Weighted clusters for the spin-1/2 Heisenberg model on the line graph of the kagome lattice, J = (1, 1, 1)

Spins 1/2 sit on the infinite line graph of the kagome lattice (a site on each of its bonds, with two sites joined if those bonds meet). Its 2D cell has six sites (A1 to A6), and A2(0,1) is A2 shifted by (0,1) cells. Each cell's 18 bonds form three symmetry classes:
class 1, J₁ = 1: A1–A3, A1–A5, A2–A4, A2–A6, A3–A5, A4–A6 (making triangles)
class 2, J₂ = 1: A1–A2, A1–A2(0,1), A3–A4, A3–A4(1,0), A5–A6(1,0), A5–A6(0,1) (making chains)
class 3, J₃ = 1: A1–A4, A1–A6(0,1), A2–A3, A2–A5(0,−1), A3–A6(1,0), A4–A5(−1,0) (making hexagons)
H = Σ J Sᵢ·Sⱼ counts each bond once, with ħ = 1. Bound the ground-state energy per site, e.

Bounds are rounded outwards (lower ones down, upper ones up), and a tiny safety margin can shift even round values. Gaps and percentages come from the printed numbers.

Let c₁, c₂, c₃ be the means of ⟨S·S⟩ over each class. Then e = c₁ + c₂ + c₃. Adding angular momenta shows c₁ + c₂ + c₃ ≥ −3/4 on a triangle (A1, A2, A4). Multiplying by 1 gives e ≥ −0.7500.

Any state bounds e from above. These repeat a unit along the given cell vectors, perhaps with commuting or disjoint gates on top, so that interval arithmetic can evaluate them on the infinite lattice.
optimized unit | repeated by | e ≤
six unentangled spins | (1,0) (0,1) | −0.25 + 10⁻⁶
six spins with 18 commuting gates exp(−iθSᶻSᶻ), one a bond, in local axes | (1,0) (0,1) | −0.4280
one 16-site and one 8-site cluster | (2,−2) (1,1) | −0.4547
one 16-site and one 8-site cluster joined by five 4-site gates | (2,−2) (1,1) | −0.4822

For Anderson's cluster bound, spread one cell's total couplings, 6 for c₁, 6 for c₂ and 6 for c₃, over the matching terms in a cluster, to make an operator W. Averaged over its symmetry copies, ⟨W⟩ = 6e in the ground state, so e ≥ λ/6 for its lowest eigenvalue λ. The weights can be tuned, and other terms added with weights that cancel over equivalent places, since neither changes that average. These are six of 47 clusters tried with tuned weights, each the best trade-off of bound and simplicity in its size range, except III, picked as a weaker contrast:
I, a tetrahedron: A1, A2, A3, A4
II, a triangle with five of its nine neighbours: A1, A2, A4, A3, A6, A5(−1,0), A3(−1,0), A5(0,−1)
III, a tetrahedron with four of its ten neighbours: A1, A2, A3, A4, A1(0,−1), A2(0,1), A3(−1,0), A4(1,0)
IV, A1 with its six neighbours and three further sites: A1, A3, A5, A4(1,0), A6(1,0), A2(1,0), A4, A6(0,1), A2, A2(0,1)
V, a class-1 triangle with its six neighbours and three further sites: A1, A3, A5, A2, A4, A2(0,1), A4(1,0), A6(1,0), A6(0,1), A6, A2(1,0), A4(0,1)
VI, a tetrahedron with eight of its ten neighbours and four further sites: A1, A2, A3, A4, A5(−1,0), A5(0,−1), A6(1,0), A6(0,1), A1(0,−1), A2(0,1), A3(−1,0), A4(1,0), A1(−1,0), A2(1,0), A3(0,−1), A4(0,1)

The table has certified lower bounds on e, with the number of free weights in brackets. The gap is from a row's best bound to the best trial state's energy, relative to that energy's magnitude, 0.4822.
cluster | sites | bonds by class | equal weights | tuned weights | added pair terms | added four-site terms | gap | seconds
I | 4 | 2+2+2 | −0.7501 | none free | none free | none free | 56% | <0.1
II | 8 | 5+5+5 | −0.6501 | −0.5619 (12) | −0.5600 (21) | −0.5461 (159) | 13% | 0.5
III | 8 | 2+6+2 | −1.0115 | −0.7501 (1) | none free | none free | 56% | 0.2
IV | 10 | 8+6+6 | −0.6723 | −0.5461 (8) | −0.5460 (15) | −0.5451 (149) | 13% | 1
V | 12 | 12+6+6 | −0.8221 | −0.5461 (2) | −0.5457 (3) | −0.5449 (11) | 13% | 1
VI | 16 | 14+6+6 | −0.9336 | −0.6299 (5) | −0.5972 (15) | not run | 24% | 20
On V, tuned weights close 81% of the gap from −0.8221, added pair terms 0.12% and added four-site terms 0.24%. The 12 sites of V beat the 16 of VI by 0.0523.

Number the sites of IV from 1 to 10. Each row's terms share its weight evenly.
for | terms | equal weight | mean in a ground state of that W | tuned weight
c₁ | 1–2, 1–3 | 1.5 | 0.167 | 2.72
c₁ | 2–3 | 0.75 | 0.136 | 1.36
c₁ | 4–5 | 0.75 | 0.250 | 0.64
c₁ | 4–6, 5–6 | 1.5 | −0.458 | 0
c₁ | 7–9, 8–10 | 1.5 | 0.250 | 1.28
c₂ | 1–9, 1–10 | 2 | −0.358 | 2
c₂ | 2–4, 3–5 | 2 | −0.315 | 2
c₂ | 2–7, 3–8 | 2 | −0.393 | 2
c₃ | 1–7, 1–8 | 2 | −0.358 | 2
c₃ | 2–5, 3–4 | 2 | −0.315 | 2
c₃ | 2–9, 3–10 | 2 | −0.393 | 2
Equal weights let c₁ be −0.458 on 4–6 but 0.250 on the equivalent 4–5. Tuning gives these two terms the weights 0 and 0.64, and both means become −0.054 in a mixture of the tuned W's lowest states. For total Sᶻ = 0, 1, 2, 3, 4, W's lowest levels are −3.2771, −3.2771, −3.2771, −2.2339, 0.3036, and no other sector goes below the least of them. With these rounded weights, interval Cholesky factorization proves W ≥ −3.2772, so e ≥ −0.5462. The table's −0.5461 comes from a separate certificate, with the weights tuned to seven decimals.

The best lower bound is the table's entry for V with added four-site terms, whose certificate isn't printed. So −0.5449 ≤ e ≤ −0.4822, which is 0.2322 to 0.2949 below the unentangled state's −0.25. Diagonalizing 18 sites with periods (1,1) (1,−2) gives an uncertified −0.5196.
uncertified mean | optimum of cluster V | best trial state | difference × coefficient in e
c₁ | −0.0535 | −0.2281 | −0.1746
c₂ | −0.2457 | −0.1310 | 0.1147
c₃ | −0.2457 | −0.1230 | 0.1227
The last column adds up to 0.0628, which differs from cluster V's gap of 0.0627 owing to rounding.

Retuning cluster V, without added terms, at other values of J₂ gives these bounds, beside its uncertified means:
J₂ | e ≥ | c₁ | c₂ | c₃
0.25 | −0.5956 | −0.18 | 0.11 | −0.45
0.5 | −0.5696 | −0.17 | 0.10 | −0.44
0.75 | −0.5478 | −0.16 | 0.07 | −0.44
1.25 | −0.6517 | −0.04 | −0.46 | −0.04
1.5 | −0.7698 | −0.03 | −0.48 | −0.02
2 | −1.0133 | −0.02 | −0.49 | −0.01
Used as a trial state at another J₂, the original ground state has energy e + (c₂)(J₂ − 1), which can't be below that row's bound. Since e ≤ −0.4822, J₂ = 2 gives c₂ ≥ (−1.0133 + 0.4822)/1 ≥ −0.532 and J₂ = 0.25 gives c₂ ≤ (−0.5956 + 0.4822)/(−0.75) ≤ 0.152.